A Delsarte–Yudin test of the 6-element subsets of 13 objects as a ground state of −r on S¹¹

N = 1716 classical particles lie on the unit sphere in ℝ¹², and r is the chord between two. The energy E sums −r over all 1471470 pairs, and E₀ is its minimum. The candidate is the vectors in ℝ¹³ with 6 entries 7 and 7 entries −6, normalized, in the hyperplane of zero sum.

Bounds are rounded outwards (lower ones down, upper ones up). Unlike other decimals, differences from a bound (also as percentages) use its printed value.

Each has squared length 546. Moving j of the positive entries, in C(6, j) C(7, j) ways, lowers the dot product by 169j, so the inner product of the unit vectors is 1 − (13/42)j.

With t = x·y = 1 − r²/2, a pair has f(t) = −(2 − 2t)^(1/2). The zonal polynomials of S¹¹ are P₁ = t, P₂ = (12t² − 1)/11, P₃ = (14t³ − 3t)/11, P₄ = (224t⁴ − 84t² + 3)/143, P₅ = (288t⁵ − 160t³ + 15t)/143, P₆ = (384t⁶ − 288t⁴ + 48t² − 1)/143, P₇ = (528t⁷ − 504t⁵ + 126t³ − 7t)/143, … Decimals are calculated from unrounded values, and then rounded.
t | partners n | f | P₂ | P₃ | P₄ | P₅
−6/7 | 7 | −1.9272482 | 383/539 | −306/539 | 1641/3773 | −58626/184877
−23/42 | 126 | −1.7593289 | 382/1617 | −3473/58212 | −4372/305613 | 0.027118
−5/21 | 525 | −1.5735916 | −47/1617 | 695/14553 | −2227/305613 | −0.011414
1/14 | 700 | −1.3627703 | −46/539 | −41/2156 | 68/3773 | 2621/369754
8/21 | 315 | −1.1126973 | 109/1617 | −488/14553 | −869/27783 | −0.0057392
29/42 | 42 | −0.78679579 | 694/1617 | 13427/58212 | 29636/305613 | 0.020186
So E/N = ½ Σ n f = −1199.393. The candidate's structure factors S_k = 1 + Σ n P_k are S₁ = 0, S₂ = 0, S₃ = 13/33, S₄ = 520/99, S₅ = 780/3773, S₆ = 27092/14553, S₇ = 0.21436, S₈ = 1.2535, so it's a 2-design. Any configuration's S_k are sums of squares, and for h = Σ c_k P_k,
2E/N = 1716c₀ − h(1) + Σ n (f − h) + Σ_(k≥1) c_k S_k.
A bound needs h ≤ f and c₁, c₂, … ≥ 0.

In an ideal 7-design, the 1715 partners would have Σt = −1, Σt² = 142, Σt³ = −1, Σt⁴ = 415/14, Σt⁵ = −1, Σt⁶ = 1921/224, Σt⁷ = −1. Gauss quadrature puts them at the roots of 5488t⁴ + 1232t³ − 1827t² − 231t + 57, that is at −0.611, −0.2548, 0.1306, 0.5107, with weights 89.89, 617.75, 797.57, 209.79. Let h touch f nearby. The divided differences of f at −2/3, −2/3, −1/3, −1/3, 0, 0, 1/2, 1/2 start, order by order, with −1.8257419, 0.54772256, 0.091570596, 0.032425328, 0.01778212, 0.011429458, 0.013144616, 0.017118059.
Newton's products expand as
t + 2/3 = 2/3 + P₁
(t + 2/3)² = 19/36 + (4/3) P₁ + (11/12) P₂
(t + 2/3)²(t + 1/3) = 31/108 + (139/126) P₁ + (55/36) P₂ + (11/14) P₃
(t + 2/3)²(t + 1/3)² = 851/4536 + (55/63) P₁ + (1441/864) P₂ + (11/7) P₃ + (143/224) P₄
(t + 2/3)²(t + 1/3)²t = 55/756 + (7727/18144) P₁ + (473/432) P₂ + (11/7) P₃ + (143/112) P₄ + (143/288) P₅
(t + 2/3)²(t + 1/3)²t² = 7727/217728 + (11/48) P₁ + (21307/31104) P₂ + (11/9) P₃ + (11297/8064) P₄ + (143/144) P₅ + (143/384) P₆
(t + 2/3)²(t + 1/3)²t²(t − 1/2) = 589/435456 + (227/12096) P₁ + (6017/62208) P₂ + (869/3024) P₃ + (8723/16128) P₄ + (3601/5184) P₅ + (143/256) P₆ + (13/48) P₇
So h = −1.3983 + 0.72931258 P₁ + 0.18631016 P₂ + 0.09236577 P₃ + 0.053617955 P₄ + 0.03061922 P₅ + 0.014457041 P₆ + 0.004636141 P₇. The slack f − h = (t + 2/3)²(t + 1/3)²t²(t − 1/2)² f⁽⁸⁾(ξ)/40320 is nonnegative, like every derivative of f. Hence E₀/N ≥ (1716c₀ − h(1))/2 ≈ (1716 × (−1.3983) − (−0.286981))/2, and
−1199.598 ≤ E₀/N ≤ −1199.393.

These bounds differ by 0.205, which is 55% of the 0.375 saved over random positions. Of the slack, 0.2% comes from t = −6/7, 0.1% from t = −23/42, 0.1% from t = −5/21, 0.2% from t = 1/14, 1.8% from t = 8/21, 11.7% from t = 29/42, 8.9% from S₃, 68.7% from S₄, 1.5% from S₅, 6.6% from S₆ and 0.2% from S₇.

Lower degrees give −1214 (degree 1, contacts at −0.001), −1204.1 (degree 2, contacts at −1, 0.082), −1200.20 (degree 3, contacts at −0.291, 0.285), −1199.85 (degree 4, contacts at −1, −0.209, 0.341), −1199.64 (degree 5, contacts at −0.471, −0.014, 0.444) and −1199.61 (degree 6).